Pairing of 5 active electrons in levels of a periodic 3×3×3 tight-binding lattice: quasi-spin bounds

The model keeps four levels at ε = 0, 3, 6, 9 (in model units), with room for 1, 6, 12, 8 time-reversed pairs. Of the 5 electrons, one in level 3 stays unpaired (seniority 1), and its fixed energy 6 is left out. With p_j pairs in level j, and S₊ = Σ S_j₊ creating a pair in any state,
H = 6 p₂ + 12 p₃ + 18 p₄ − G S₊S₋, G = 0.6.
Bound the lowest energy E in this sector.

Bounds are rounded outwards (lower ones down, upper ones up), and the terms that go into them to the safe side. Gaps come from the printed numbers, unless stated otherwise.

Blocking leaves Ω = 1, 6, 11, 8 places for 2 pairs. The levels are quasi-spins 1/2, 3, 11/2, 4, with S_j₊S_j₋ = p_j(Ω_j − p_j + 1). The Fermi sea p = (1, 1, 0, 0) gives E ≤ 6 − 0.6·(1·1 + 1·6) = 1.8. The total quasi-spin is ≤ 13, so its Casimir gives S₊S₋ ≤ 2·25 = 50 and E ≥ 6 − 0.6·50 = −24. The state φ that attains 50 fills each level to 1/13, and has energy (1/13)·312 − 30 ≤ −6.00.

Schur complement. The state φ draws 2 of 26 places without replacement, so its energy variance is (2·24/25)·[4392/26 − (312/26)²] ≤ 47.853. Orthogonal to φ the quasi-spin is ≤ 12, so S₊S₋ ≤ 1·24 and H ≥ 6 − 0.6·24 = −8.4. The lower root of (−6 − E)(−8.4 − E) = 47.853 gives E ≥ −14.23.

Cauchy–Schwarz. With weights w = 0.108, 0.312, 0.376, 0.204 of sum 1, S₊S₋ ≤ Σ S_j₊S_j₋/w_j, so H ≥ Σ f_j(p_j) with convex f_j:
f₁ = −(0.6/0.108) p(2 − p), increments −5.56
f₂ = 6 p − (0.6/0.312) p(7 − p), increments −5.54, −1.69, 2.15, 6.00, 9.85, 13.69
f₃ = 12 p − (0.6/0.376) p(12 − p), increments −5.55, −2.36, 0.83, 4.02, …, 26.36
f₄ = 18 p − (0.6/0.204) p(9 − p), increments −5.53, 0.35, 6.24, 12.12, 18.00, 23.88, 29.76, 35.65
The 2 smallest increments end at −5.55 (next: −5.54) and give p = (1, 0, 1, 0), so E ≥ −5.556 + 0 − 5.554 + 0 ≥ −11.11.

Cooper pairs as bosons. Since p_j ≥ S_j₊S_j₋/Ω_j, Cauchy–Schwarz shows that each pair has at least the energy z, for any z < 0 with G Σ Ω_j/(2ε_j − z) ≤ 1. At z = −5.546 that sum is 0.6·(1/5.546 + 6/11.546 + 11/17.546 + 8/23.546) < 1, so E ≥ 2·(−5.546) ≥ −11.10.

Barta. No off-diagonal element of H is positive, so E is at least the least local energy Hψ/ψ of any ψ > 0. With the amplitude Π x_j^p_j on each placement of the 2 pairs, Hψ/ψ = Σ 2ε_j p_j − G[2 + (Σ p_j/x_j)(Σ (Ω_j − p_j) x_j)]. For x = 1, 0.5028, 0.3301, 0.2457, the five lowest of the 9 fillings p and the highest are
(0, 0, 0, 2): 36 − 0.6·(2 + 8.1401·9.1221) ≥ −9.753
(0, 0, 2, 0): 24 − 0.6·(2 + 6.0588·8.9533) ≥ −9.748
(1, 1, 0, 0): 6 − 0.6·(2 + 2.9889·8.1107) ≥ −9.746
(0, 2, 0, 0): 12 − 0.6·(2 + 3.97773·8.6079) ≥ −9.744
(0, 0, 1, 1): 30 − 0.6·(2 + 7.0994·9.0377) ≥ −9.698
(1, 0, 0, 1): 18 − 0.6·(2 + 5.07001·8.3678) ≥ −8.655
So E ≥ −9.753.

The projected BCS state (S₁₊ + 0.52 S₂₊ + 0.34 S₃₊ + 0.25 S₄₊)²|blocked⟩/2! has a squared norm of about 8.85, the t² coefficient of (1 + t) (1 + 0.2704 t)⁶ (1 + 0.1156 t)¹¹ (1 + 0.0625 t)⁸. It has ⟨p⟩ ≈ 0.384, 0.756, 0.615, 0.245 and, from unrounded values, Σ 2ε_j⟨p_j⟩ ≤ 16.32639 and ⟨S₊S₋⟩ ≥ 43.1256, so E ≤ 16.32639 − 0.6·43.1256 ≤ −9.5489. Barta's least and greatest local energies Hψ/ψ for a converged ψ > 0 (9 components, 10 ms) give −9.5511 ≤ E ≤ −9.5510, with ⟨p⟩ ≈ 0.383, 0.761, 0.612, 0.244. That upper bound is a gain of 11.351 on the sea, of which this projected state misses 0.019%.

The column G = 0.6 gives the gap from each lower bound above to −9.5510, as a share of that gain. The other two use their own gains, and retuned, unrounded bounds.
method | G = 0.15 | G = 0.6 | G = 2.4 | time
Casimir | 1117% | 127% | 20% | <1 ms
Schur | 915% | 41% | 0.30% | <1 ms
Cauchy–Schwarz | 182% | 14% | 5.6% | 50 ms
bosons | 6.0% | 14% | 5.6% | 70 ms
Barta | 45% | 1.8% | 0.038% | 20 ms